Klein–Gordon levels of a spinless particle in the Hulthén potential, from both sides

In the continuum in two dimensions (ħ = c = 1, unit mass), (E − V)²ψ = (1 − ∇²)ψ with V = −0.0035/(e^(0.01r) − 1). The less singular solution is taken at r = 0. Bound the lowest positive E for |m| = 1, |m| = 2 and |m| = 3. Errors are relative to the binding energy 1 − E.

Bounds are rounded outwards (lower ones down, upper ones up). Errors come from the printed numbers.

In each sector, and for any φ(r), completing a square gives 1 − ∇² ≥ M = 1 + φ′ + (2|m| + 1)φ/r − φ². A solution needs (E − V)² ≥ M somewhere, and V ≤ 0, so E ≥ inf L with L = V + √M. From above, a trial energy E < 1 is at or above the level once ⟨(E − V)²⟩ ≥ 1 + ⟨p²⟩ in some state, so any reduced radial function u gives E ≤ ⟨V⟩ + √(1 + ⟨p²⟩ − ⟨V²⟩ + ⟨V⟩²). From a simple start, and with coefficients from convex optimization, each step adds the term that does best and can be rounded and proved in interval arithmetic, with near ties going to the shorter formula. A few of the others, picked by rank, are compared with it, using unrounded and uncertified optima. The tables give L at a few radii, the lower bound's error, and the time to round and prove it. Errors are measured from the middle of a validated node count's interval.

Take |m| = 1. As V ≥ −0.35/r, N = ½ + √(1 − 0.1225) ≈ 1.43675 gives E ≥ N/√(N² + 0.1225) ≥ 0.9715 (6.8%).
1. With φ = 0.09/r + 0.232, M = 0.1719/r² + 0.65424/r + 0.946176 and L ≥ 0.97271, tightest at r ≈ 3.9 and ∞.
2. Adding r e^(−0.1r) removes 85% of the error. That gain would be 97% as large with r/(100 + r²) and 46% with r/√(100 + r²). With φ = 0.078/r + 0.2298 + 0.0015r e^(−0.1r), M = 0.149916/r² + 0.6535512/r + 0.94719196 + 0.005766e^(−0.1r) − 0.0008394r e^(−0.1r) − 0.00000225r²e^(−0.2r) and L ≥ 0.973223, tightest at r ≈ 10.
3. Adding r/√(25 + r²) removes 67% of the error. That gain would be 99% as large with r e^(−0.5r) and 60% with r/(1 + r). With φ = 0.0633/r + 0.237 + 0.0016r e^(−0.1r) − 0.00746r/√(25 + r²), φ′ + 3φ/r = 0.1266/r² + 0.711/r + 0.00016(40 − r)e^(−0.1r) − 0.00746(100 + 3r²)/(25 + r²)^(3/2) and L ≥ 0.973283, tightest at r ≈ 3.4 and 9.5.
A node count gives 0.973313212 < E < 0.973313214.
step | L(2) | L(4) | L(7.4) | L(12) | L(20) | error | time
1 | 0.97403 | 0.97277 | 0.97312 | 0.97349 | 0.97380 | 2.3% | 80 ms
2 | 0.973386 | 0.973270 | 0.973257 | 0.973233 | 0.973503 | 0.34% | 0.1 s
3 | 0.973342 | 0.973287 | 0.973292 | 0.973302 | 0.973586 | 0.11% | 0.2 s
u = r^(3/2) e^(−0.25r) has ⟨p²⟩ = 1/16 = 0.0625, ⟨V⟩ ≈ −0.0566067 and ⟨V²⟩ ≈ 0.0049050, so the root is about 1.0299511 and E ≤ 0.973345 (0.12%). u = r^1.44 e^(−0.237r) has ⟨p²⟩ ≈ 0.0609991356, ⟨V⟩ ≈ −0.0558780364 and ⟨V²⟩ ≈ 0.0048866678, so the root is about 1.0291913441 and E ≤ 0.973313308 (0.00036%). The Schrödinger level, near 0.97450 with its rest mass, is too high by about 4.4%.

Take |m| = 2. As V ≥ −0.35/r, N = ½ + √(4 − 0.1225) ≈ 2.46914 gives E ≥ N/√(N² + 0.1225) ≥ 0.99010 (21%).
1. With φ = 0.2/r + 0.13, M = 0.76/r² + 0.598/r + 0.9831 and L ≥ 0.99144, tightest at r ≈ 14.
2. Adding r/(100 + r) removes 88% of the error. That gain would be 99% as large with r e^(−0.05r). With φ = 0.031/r + 0.142 − 0.014r/(100 + r), M = 0.123039/r² + 0.701196/r + 0.979836 − 0.083132/(100 + r) + 0.003976r/(100 + r) + 0.014r/(100 + r)² − 0.000196r²/(100 + r)² and L ≥ 0.99175, tightest at r ≈ 17.
3. Adding r e^(−0.01r) removes 99.6% of the error. That gain would be 99.8% as large with e^(−0.02r). With φ = 0.03087/r + 0.140358 − 0.0125r/(100 + r) + 0.00010078r e^(−0.01r), φ′ + 5φ/r = 0.12348/r² + 0.70179/r − 0.0625(120 + r)/(100 + r)² + 0.0000010078(600 − r)e^(−0.01r) and L ≥ 0.99179066, tightest at r ≈ 11 and 27.
A node count gives 0.9917908430 < E < 0.9917908432.
step | L(6) | L(12) | L(20) | L(30) | L(50) | error | time
1 | 0.99406 | 0.99147 | 0.99161 | 0.99193 | 0.99228 | 4.3% | 60 ms
2 | 0.992002 | 0.991773 | 0.991757 | 0.991814 | 0.991946 | 0.50% | 0.1 s
3 | 0.99179172 | 0.99179067 | 0.99179074 | 0.99179069 | 0.99179429 | 0.0022% | 0.3 s
u = r^(5/2) e^(−0.14r) has ⟨p²⟩ = 0.0196, ⟨V⟩ ≈ −0.01791243 and ⟨V²⟩ ≈ 0.00041649, so the root is about 1.00970509 and E ≤ 0.9917927 (0.023%). u = r^2.47 e^(−0.14r) has ⟨p²⟩ ≈ 0.0200797386, ⟨V⟩ ≈ −0.0181498594 and ⟨V²⟩ ≈ 0.0004288912, so the root is about 1.0099407234 and E ≤ 0.991790864 (0.00025%).

Take |m| = 3. As V ≥ −0.35/r, N = ½ + √(9 − 0.1225) ≈ 3.47951 gives E ≥ N/√(N² + 0.1225) ≥ 0.99497 (49%).
1. With φ = 0.5/r + 0.085, M = 2.75/r² + 0.51/r + 0.992775 and L ≥ 0.99638, tightest at r ≈ 29 and ∞.
2. Adding r e^(−0.02r) removes 94% of the error. That gain would be 99% as large with r/(2500 + r²). With φ = 0.2/r + 0.082 + 0.000693r e^(−0.02r), M = 1.16/r² + 0.5412/r + 0.993276 + 0.0052668e^(−0.02r) − 0.000127512r e^(−0.02r) − 0.000000480249r²e^(−0.04r) and L ≥ 0.996598, tightest at r ≈ 21 and 47.
3. Adding r e^(−0.1r) removes 61% of the error. That gain would be 66% as large with e^(−0.2r). With φ = 0.088/r + 0.0823 + 0.000766r e^(−0.02r) + 0.0013r e^(−0.1r), φ′ + 7φ/r = 0.528/r² + 0.5761/r + 0.00001532(400 − r)e^(−0.02r) + 0.00013(80 − r)e^(−0.1r) and L ≥ 0.996607, tightest at r ≈ 23 and 43.
A node count gives 0.9966128577 < E < 0.9966128578.
step | L(10) | L(26) | L(39) | L(55) | L(80) | error | time
1 | 1.00174 | 0.99641 | 0.99648 | 0.99670 | 0.99693 | 6.9% | 50 ms
2 | 0.997367 | 0.996604 | 0.996603 | 0.996604 | 0.996694 | 0.44% | 0.1 s
3 | 0.9966208 | 0.9966072 | 0.9966074 | 0.9966135 | 0.9966913 | 0.17% | 0.2 s
u = r^(7/2) e^(−0.099r) has ⟨p²⟩ = 0.009801, ⟨V⟩ ≈ −0.008267398 and ⟨V²⟩ ≈ 0.000084398, so the root is about 1.004880566 and E ≤ 0.99661317 (0.0092%). u = r^3.47 e^(−0.0986r) has ⟨p²⟩ ≈ 0.0098909121, ⟨V⟩ ≈ −0.0083122370 and ⟨V²⟩ ≈ 0.0000854546, so the root is about 1.0049251469 and E ≤ 0.996612910 (0.0015%).

Without the node counts, the best bounds above put the steps from one of these levels to the next between 0.018477 and 0.018508, and between 0.0048161 and 0.0048223.